Testing second-order perturbation theory for a Coulomb-plus-linear potential in three dimensions

(a) A particle in three dimensions has H = −∇² + V with V = r/5 − 2/r (ħ²/2m = 1). E₀ is its lowest energy. Let C be the energy through second order in P = r/5. First order is too high and the second-order term is negative, which suggests E₀ ≥ C. Prove or refute this.
(b) A particle in three dimensions has H = −∇² + V with V = r/5 − 6/r (ħ²/2m = 1). E₀ is its lowest energy with angular momentum ℓ = 2. The rest is as in (a).
(c) A particle in three dimensions has H = −∇² + V with V = r/5 − 8/r (ħ²/2m = 1). E₀ is its lowest energy with angular momentum ℓ = 3. The rest is as in (a).

Bounds are rounded outwards (lower ones down, upper ones up), and energy variances are rounded up. Gaps and percentages come from the rounded numbers as printed.

(a) The ground state has no node, so work among radial states. Here ∇²ψ = ψ″ + 2ψ′/r, with weight r².

Without P the state is φ = e^(−r), at energy −1. Averaging over the normalized φ², ⟨rⁿ⁺¹⟩/⟨rⁿ⟩ = (n + 3)/2, so ⟨r⟩ = 3/2, ⟨r²⟩ = 3 and ⟨r³⟩ = 15/2. Then the first order is ⟨r/5⟩ = 3/10. The correction gφ solves −∇²g + 2g′ = 3/10 − r/5, and matching powers gives g = −r²/20. The second order is
  ⟨g(P − 3/10)⟩ = ⟨−r³/100 + 3r²/200⟩ = −3/40 + 9/200 = −3/100
so C = −1 + 3/10 − 3/100 = −73/100 = −0.73.

Let E₁ be the next level in this sector. The Coulomb potential V₀ = −4/r has levels eₙ = −4/(n + 1)². Since
  r(V − V₀ − 5/4) = r²/5 − 5r/4 + 2 = (1/5)(r − 25/8)² + 3/64 ≥ 0
min–max gives E₁ ≥ −1 + 5/4 = 1/4. If E₁ ≥ ρ, then (H − E₀)(H − ρ) ≥ 0, so a state of mean energy η < ρ and variance σ² gives Temple's bounds η − σ²/(ρ − η) ≤ E₀ ≤ η.

For ψ = (1 + r/3)φ with φ = e^(−4r/3), (H + 1)ψ = (r²/15 − 8r/135 + 1/3)φ. Averaging over the normalized φ², ⟨rⁿ⁺¹⟩/⟨rⁿ⟩ = 3(n + 3)/8, so ⟨r⟩ = 9/8, ⟨r²⟩ = 27/16, ⟨r³⟩ = 405/128 and ⟨r⁴⟩ = 3645/512. Then
  ‖ψ‖² = ⟨r²/9 + 2r/3 + 1⟩ = 3/16 + 3/4 + 1 = 31/16
  (ψ, (H + 1)ψ) = ⟨r³/45 + 19r²/405 + 7r/135 + 1/3⟩ = 9/128 + 19/240 + 7/120 + 1/3 = 1039/1920
  ‖(H + 1)ψ‖² = ⟨r⁴/225 − 16r³/2025 + 874r²/18225 − 16r/405 + 1/9⟩ = 81/2560 − 1/40 + 437/5400 − 2/45 + 1/9 = 53303/345600
so η = −1 + (1039/1920)/(31/16) = −2681/3720 and σ² = (53303/345600)/(31/16) − (1039/3720)² < 0.0016. Thus E₀ ≥ −2681/3720 − 0.0016/(1/4 + 2681/3720) > −0.72235. That exceeds C, so the claim is true here.

So −0.72235 ≤ E₀ ≤ −0.72069, a gap of 0.13% of the kinetic energy (1.25). Numerically (uncertified) E₀ ≈ −0.721800. On the same scale the lower bound misses it by 0.044%, and the upper by 0.089%. C = −0.73 lies below the numerical E₀ by 0.66% of that scale.

(b) Writing ψ = r²Yf(r), with Y a spherical harmonic, makes f a radial function in 7 dimensions, with ∇²f = f″ + 6f′/r and weight r⁶.

Without P the state is φ = e^(−r), at energy −1. Averaging over the normalized φ², ⟨rⁿ⁺¹⟩/⟨rⁿ⟩ = (n + 7)/2, so ⟨r⟩ = 7/2, ⟨r²⟩ = 14 and ⟨r³⟩ = 63. Then the first order is ⟨r/5⟩ = 7/10. The correction gφ solves −∇²g + 2g′ = 7/10 − r/5, and matching powers gives g = −r²/20. The second order is
  ⟨g(P − 7/10)⟩ = ⟨−r³/100 + 7r²/200⟩ = −63/100 + 49/100 = −7/50
so C = −1 + 7/10 − 7/50 = −11/25 = −0.44.

The Coulomb potential V₀ = −9/r has levels eₙ = −81/(4(n + 3)²). Since
  r(V − V₀ − 48/31) = r²/5 − 48r/31 + 3 = (1/5)(r − 120/31)² + 3/961 ≥ 0
min–max gives E₁ ≥ −81/64 + 48/31 = 561/1984 > 1/4.

For f = φ = e^(−7r/6), (H + 49/36)f = (r/5 + 1/r)φ. Averaging over the normalized φ², ⟨rⁿ⁺¹⟩/⟨rⁿ⟩ = 3(n + 7)/7, so ⟨1/r²⟩ = 49/270, ⟨1/r⟩ = 7/18, ⟨r⟩ = 3 and ⟨r²⟩ = 72/7. Then
  (f, (H + 49/36)f) = ⟨r/5 + 1/r⟩ = 3/5 + 7/18 = 89/90
  ‖(H + 49/36)f‖² = ⟨r²/25 + 2/5 + 1/r²⟩ = 72/175 + 2/5 + 49/270 = 9383/9450
so η = −49/36 + 89/90 = −67/180 and σ² = 9383/9450 − (89/90)² = 851/56700. Thus E₀ ≥ −67/180 − (851/56700)/(1/4 + 67/180) = −4661/11760 > −0.3964. That exceeds C, so the claim is true here.

So −0.3964 ≤ E₀ ≤ −0.3722, a gap of 1.6% of the kinetic energy (1.50). Numerically (uncertified) E₀ ≈ −0.38422. On the same scale the lower bound misses it by 0.81%, and the upper by 0.80%. C = −0.44 lies below the numerical E₀ by 3.7% of that scale.

(c) Writing ψ = r³Yf(r), with Y a spherical harmonic, makes f a radial function in 9 dimensions, with ∇²f = f″ + 8f′/r and weight r⁸.

Without P the state is φ = e^(−r), at energy −1. Averaging over the normalized φ², ⟨rⁿ⁺¹⟩/⟨rⁿ⟩ = (n + 9)/2, so ⟨r⟩ = 9/2, ⟨r²⟩ = 45/2 and ⟨r³⟩ = 495/4. Then the first order is ⟨r/5⟩ = 9/10. The correction gφ solves −∇²g + 2g′ = 9/10 − r/5, and matching powers gives g = −r²/20. The second order is
  ⟨g(P − 9/10)⟩ = ⟨−r³/100 + 9r²/200⟩ = −99/80 + 81/80 = −9/40
so C = −1 + 9/10 − 9/40 = −13/40 = −0.325.

For real W(r), integrating ‖f′ + Wf‖² by parts gives H = A†A + U, with A = d/dr + W and U = V + div W − W², where div W = W′ + 8W/r (it is enough to treat f that vanish near r = 0). As A†A ≥ 0, E₀ ≥ inf U, and a number lies under U if the difference can be written with no negative term. With W = a, U = r/5 − a² + (8a − 8)/r, and inf U is largest near a = 1.25. For W = 5/4,
  div W = 10/r and W² = 25/16
  U = r/5 − 25/16 + 2/r
  r(U + 3/10) = r²/5 − 101r/80 + 2 = (1/5)(r − 101/32)² + 39/5120 ≥ 0
so E₀ ≥ −3/10 = −0.3. That exceeds C, so the claim is true here.

Upper bound. The mean energy of any trial state is at least E₀. Take f = φ = r^(3/4) e^(−3r/2), so that f′/φ = 3/(4r) − 3/2. Averaging over the normalized φ², ⟨rⁿ⁺¹⟩/⟨rⁿ⟩ = (2n + 21)/6, so ⟨1/r²⟩ = 36/323, ⟨1/r⟩ = 6/19 and ⟨r⟩ = 7/2. Then
  kinetic = ⟨9/4 − 9/(4r) + 9/(16r²)⟩ = 9/4 − 27/38 + 81/1292 = 1035/646
  potential = ⟨r/5 − 8/r⟩ = 7/10 − 48/19 = −347/190
and E₀ ≤ 1035/646 − 347/190 = −362/1615 < −0.2241.

So −0.3000 ≤ E₀ ≤ −0.2241, a gap of 4.7% of the kinetic energy (1.62). Numerically (uncertified) E₀ ≈ −0.22532. On the same scale the lower bound misses it by 4.6%, and the upper by 0.075%. C = −0.325 lies below the numerical E₀ by 6.2% of that scale.